A moment hierarchy for Fe₆₀ as a snub dodecahedron

All 60 sites are Fe³⁺ (s = 5/2). H = Σ J Sᵢ·Sⱼ over 150 bonds (model values, cm⁻¹):
J = 40 on the path 1–2–…–17, the path 33–34–…–37, the path 41–42–…–45, the path 54–55–…–60, 1–13, 1–60, 2–60, 3–5, 4–38, 6–8, 7–33, 9–11, 10–20, 12–14, 15–17, 16–18, 17–49, 18–19, 18–22, 19–21, 19–22, 20–21, 20–31, 21–31, 22–23, 23–24, 23–25, 24–25, 24–26, 25–47, 26–27, 26–28, 27–28, 27–29, 28–43, 29–30, 29–32, 30–31, 30–32, 32–34, 33–35, 36–41, 37–40, 37–41, 38–39, 38–40, 39–40, 39–54, 42–44, 45–52, 45–53, 46–47, 46–51, 46–52, 47–51, 48–49, 48–50, 48–51, 49–50, 50–58, 52–53, 53–55, 54–56, 57–59
J = 10 on 1–3, 1–12, 2–4, 2–59, 3–6, 4–39, 5–7, 5–38, 6–9, 7–35, 8–10, 8–33, 9–12, 10–31, 11–14, 11–20, 13–15, 13–60, 14–16, 15–49, 16–19, 17–18, 17–48, 18–23, 19–20, 21–22, 21–30, 22–24, 23–47, 24–27, 25–26, 25–46, 26–43, 27–30, 28–29, 28–42, 29–34, 31–32, 32–33, 34–36, 35–37, 36–42, 37–38, 39–56, 40–41, 40–54, 41–44, 43–45, 44–53, 45–46, 47–48, 49–58, 50–51, 50–57, 51–52, 52–55, 53–54, 55–57, 56–59, 58–60
It has 4.9×10⁴⁶ states and 60 site symmetries. Enclose its ground-state energy E₀.

Bounds are rounded outwards (lower ones down, upper ones up), and μ is rounded up. Gaps and percentages come from the printed bounds.

Luttinger–Tisza. The matrix J has det(x − J) = (x − 140)(x⁴ − 60x³ − 6500x² + 190000x + 10330000)⁴(x⁵ + 40x⁴ − 10100x³ − 676000x² − 8830000x − 32600000)⁵(x⁶ + 60x⁵ − 15700x⁴ − 1422000x³ + 6770000x² + 3205200000x + 63604000000)³. Its lowest eigenvalue is about −74.101 (3-fold), so J + μ ⪰ 0 for μ = 74.11. Then H + ½Σ μSᵢ² is a sum of squares, and E₀ ≥ −½Σ μ s(s+1) = −½(60×74.11×8.75) ≥ −19454. With s² instead, unentangled states have ⟨H⟩ ≥ −13896.

Or split H into solvable pieces and their symmetry images, and add up the minima. S(A) sums the spins on the sites A:
  5 S(1,2,3)² ≥ 5×(1/2)×(3/2) = 3.75 [60 images]
  15 S(1,2,60)² ≥ 15×(1/2)×(3/2) = 11.25 [20 images]
  20 S₁·S₁₃ ≥ −20×(5/2)×(5/2 + 1) = −175 [30 images]
Pairs in several pieces get their full J: 30 + 10 = 40 on 1–2; 20 + 2×10 = 40 on 1–13 (and pairs equivalent by symmetry). Subtract the squares' s(s+1) terms, 1800×8.75 = 15750. So E₀ ≥ 60×3.75 + 20×11.25 − 30×175 − 15750 = −20550. Luttinger–Tisza's optimum would make 15 S(1,2,60)² ≈ 1, below its minimum.

Matrix-product states of spin 1 keeping 10, 30, 100 and 300 multiplets (1200 s) certify E₀ ≤ −14152, −15039, −15501 and −15720. From below, minimize ⟨H⟩ over moments that obey ⟨O†O⟩ ≥ 0 for O in a growing span of operators, and two commutator conditions that any ground state meets. Quadratics are Sᵢ·Sⱼ, Sᵢ×Sⱼ and the symmetric traceless tensors SᵢᵃSⱼᵇ (also with i = j). Gaps are relative to the best trial energy, −15720:
  the identity and the 60 spins, which is Luttinger–Tisza with the best μ (37 moments, <0.1 s): E₀ ≥ −19452, gap 24%
  + quadratics on the 150 bonds (804 moments, 3 s): E₀ ≥ −16748, gap 6.5%
  + ⟨[H, Sᵢ·Sⱼ×Sₖ]⟩ = 0 on connected sites, where it needs no new moments (804 moments, 2 s): no gain at this precision
  + ⟨[O†, [H, O]]⟩ ≥ 0 on bonds (807 moments, 4 s): E₀ ≥ −16737, gap 6.5%
So −279.0 ≤ E₀/60 ≤ −262.0. Entanglement gains at least −13896 + 15720 = 1824 cm⁻¹, and the enclosure's width, 1017, is 56% of that.

The quadratics gain 2704 in reaching −16748. That bound falls to −17145 (15% of the gain lost) without Sᵢ·Sⱼ, falls to −19364 (97% of the gain lost) without Sᵢ×Sⱼ and barely changes without the tensors.

Uncertified mean ⟨Sᵢ·Sⱼ⟩ in the last relaxation (trial state in brackets), for 510 of the 1770 pairs:
  distance 1: −3.76 (−3.61) on 60 pairs like 1–2, 0.82 (1.05) on 60 pairs like 1–3, −6.83 (−6.40) on 30 pairs like 1–13
  distance 2: 2.68 (1.54) on 30 pairs like 1–4, −3.12 (−2.31) on 60 pairs like 1–5, 2.75 (1.89) on 60 pairs like 1–6, −2.56 (−2.19) on 60 pairs like 1–11
  distance 3: 0.57 (0.37) on 60 pairs like 1–7
  distance 4: 0.43 (0.27) on 30 pairs like 1–18
  distance 5: −1.62 (−0.59) on 60 pairs like 1–22
The pieces' gap of 31% arises as the trial state's unrounded correlations give 5 S(1,2,3)² ≈ 42 against 3.75, 15 S(1,2,60)² ≈ 68 against 11.25 and 20 S₁·S₁₃ ≈ −128 against −175.

With ⟨H⟩ at most the trial energy, quadratics and commutators certify that in any ground state ⟨Sᵢ·Sⱼ⟩, averaged over the 60 pairs like 1–3, is in [−2.01, 3.4], which leaves its sign open. Likewise S(S+1) ≤ 890.7, so the total spin is at most 29.